Free energy of the spin-½ compass–Heisenberg model on the square lattice with axial second neighbours at T = 16

The infinite square lattice with axial second neighbours has a site at each integer (x,y). Sites that differ by (1,0) share a bond of type 1, that differ by (0,1) share a bond of type 2, and those that differ by (2,0) share a bond of type 3. Each site has Pauli matrices X, Y, Z, and H is the sum of 5 XᵢXⱼ + YᵢYⱼ + ZᵢZⱼ over bonds of type 1, XᵢXⱼ + 5 YᵢYⱼ + ZᵢZⱼ over bonds of type 2 and XᵢXⱼ + YᵢYⱼ + 5 ZᵢZⱼ over bonds of type 3. Bound f = −T ln tr e^(−H/T) per site.

Bounds are rounded outwards (lower ones down, upper ones up). Gaps and their scale Δ come from the printed numbers, and Δ is rounded up.

Cover the lattice with copies of a tile of N sites. The product of their Gibbs states gives Nf ≤ −T ln tr e^(−H_tile/T) + ⟨cut bonds⟩ (Gibbs–Bogoliubov). For a lower bound, put bonds related by H's symmetries in one class, and divide each coupling in the tile by the share of its class that the tiles keep. H is then the mean of that tiling's symmetric images, and as f is concave in H, Nf is at least the scaled tile's free energy.

The tile 1 = (0,0), 2 = (0,1), repeated by (1,0) and (0,2), has these levels.
even number of ↓: on ↑↑, ↓↓, [1, −4; −4, 1] gives −3, 5
odd number of ↓: on ↑↓, ↓↑, [−1, 6; 6, −1] gives −7, 5
The trace is e^(7/16) + e^(3/16) + 2e^(−5/16) ≈ 4.2183, and the cut bonds average zero, so f ≤ −11.5154. It lacks a class of bond, and so gives no lower bound.

The tile 1 = (−1,0), 2 = (0,0), 3 = (1,0), repeated by (3,0) and (0,1), has these levels.
even number of ↓: on ↑↑↑, ↑↓↓, ↓↑↓, ↓↓↑, [7, 4, 0, 4; 4, −5, 6, 2; 0, 6, 3, 6; 4, 2, 6, −5] gives −10.276, −7, 5.461, 11.815
odd number of ↓: on ↑↑↓, ↑↓↑, ↓↑↑, ↓↓↓, [−5, 6, 2, 4; 6, 3, 6, 0; 2, 6, −5, 4; 4, 0, 4, 7] gives −10.276, −7, 5.461, 11.815
With them unrounded, the trace is 2e^(0.64223) + 2e^(7/16) + 2e^(−0.3413) + 2e^(−0.7384) ≈ 9.2765, so f ≤ −11.8799.

The tile 1 = (−2,0), 2 = (−1,0), 3 = (0,0), 4 = (1,0), repeated by (4,0) and (0,1), has these levels.
even number of ↓: −3 − 4√13, 3 − 2√65, 1 − 4√10, −11, 9, −3 + 4√13, 1 + 4√10, 3 + 2√65
odd number of ↓: −5 − 2√17, −7 (×2), 1 − 4√2, −5 + 2√17, 5, 1 + 4√2, 17
The trace is e^(1.09) + e^(0.83) + e^(0.82) + e^(0.73) + e^(11/16) + … ≈ 20.3674, so f ≤ −12.0557.

These are the bounds from the most compact tiles found, with times that leave out that search.
N | bonds kept | f ≥ | f ≤ | time
2 | 1 of 6 | – | −11.5154 | <0.01 s
3 | 3 of 9 | – | −11.8799 | <0.01 s
4 | 5 of 12 | – | −12.0557 | <0.01 s
5 | 7 of 15 | – | −12.1613 | <0.01 s
6 | 9 of 18 | −15.4565 | −12.2657 | 0.02 s
7 | 11 of 21 | −15.2092 | −12.3057 | 0.03 s
8 | 14 of 24 | −14.7841 | −12.4340 | 0.05 s
9 | 16 of 27 | −14.7862 | −12.4466 | 0.1 s
10 | 19 of 30 | −14.5418 | −12.5353 | 0.6 s

Now order the sites by y, then x. Give each a shield, a few earlier sites, and let h be its bonds to earlier sites. By strong subadditivity, f is at least the mean over sites of ⟨h⟩ − T[S(site and shield) − S(shield)]. Each term alone is at least −T ln λmax(R), where R is e^(−h/T) traced over the site.
(0,0) has the earlier neighbours (−1,0), (−2,0), (0,−1), and R has eigenvalues 2.221 (×4), 2.447 (×4). Its shield then grows by (2,−1), (1,−1), (3,−1).
So −16 ln(2.447) gives f ≥ −14.32. The Markov entropy decomposition instead minimizes that mean over density matrices that agree wherever their images under H's symmetries overlap, with shields grown to k sites. Its gap to the best tiling's f ≤ −12.5353 is given relative to Δ = 2.34, the most that the best lower bound lets f lie below −T ln 2.
k | unknown averages | f ≥ | gap/Δ | time
3 | 36 | −13.6679 | 48% | 0.08 s
4 | 120 | −13.5936 | 45% | 0.2 s
5 | 291 | −13.4471 | 39% | 1 s
6 | 1593 | −13.4218 | 38% | 94 s

These are some uncertified averages in the density matrices that attain those bounds.
average | k = 3 | k = 4 | k = 6
⟨XX⟩ on (0,0), (1,0) | −0.255 | −0.250 | −0.239
⟨YY⟩ on (0,0), (1,0) | −0.104 | −0.149 | −0.067
⟨ZZ⟩ on (0,0), (1,0) | −0.052 | −0.057 | −0.045
⟨XX⟩ on (0,0), (0,1) | −0.166 | −0.172 | −0.085
⟨YY⟩ on (0,0), (0,1) | −0.290 | −0.287 | −0.281
⟨ZZ⟩ on (0,0), (0,1) | −0.191 | −0.153 | −0.099
⟨XX⟩ on (0,0), (2,0) | −0.007 | 0.008 | −0.008
⟨YY⟩ on (0,0), (2,0) | −0.146 | −0.054 | −0.075
⟨ZZ⟩ on (0,0), (2,0) | −0.287 | −0.289 | −0.278

For comparison, the high-temperature series −T ln 2 − (81/2)T⁻¹ + 16T⁻² + (5911/4)T⁻³ is no bound. It is set beside the bounds on f here.
T | k = 4 ≥ | tiles ≤ | series
64 | −45.029 | −44.757 | −44.985
32 | −23.496 | −22.955 | −23.386
16 | −13.594 | −12.535 | −13.198
8 | −9.888 | −7.954 | −7.471
4 | −9.204 | −6.202 | 11.192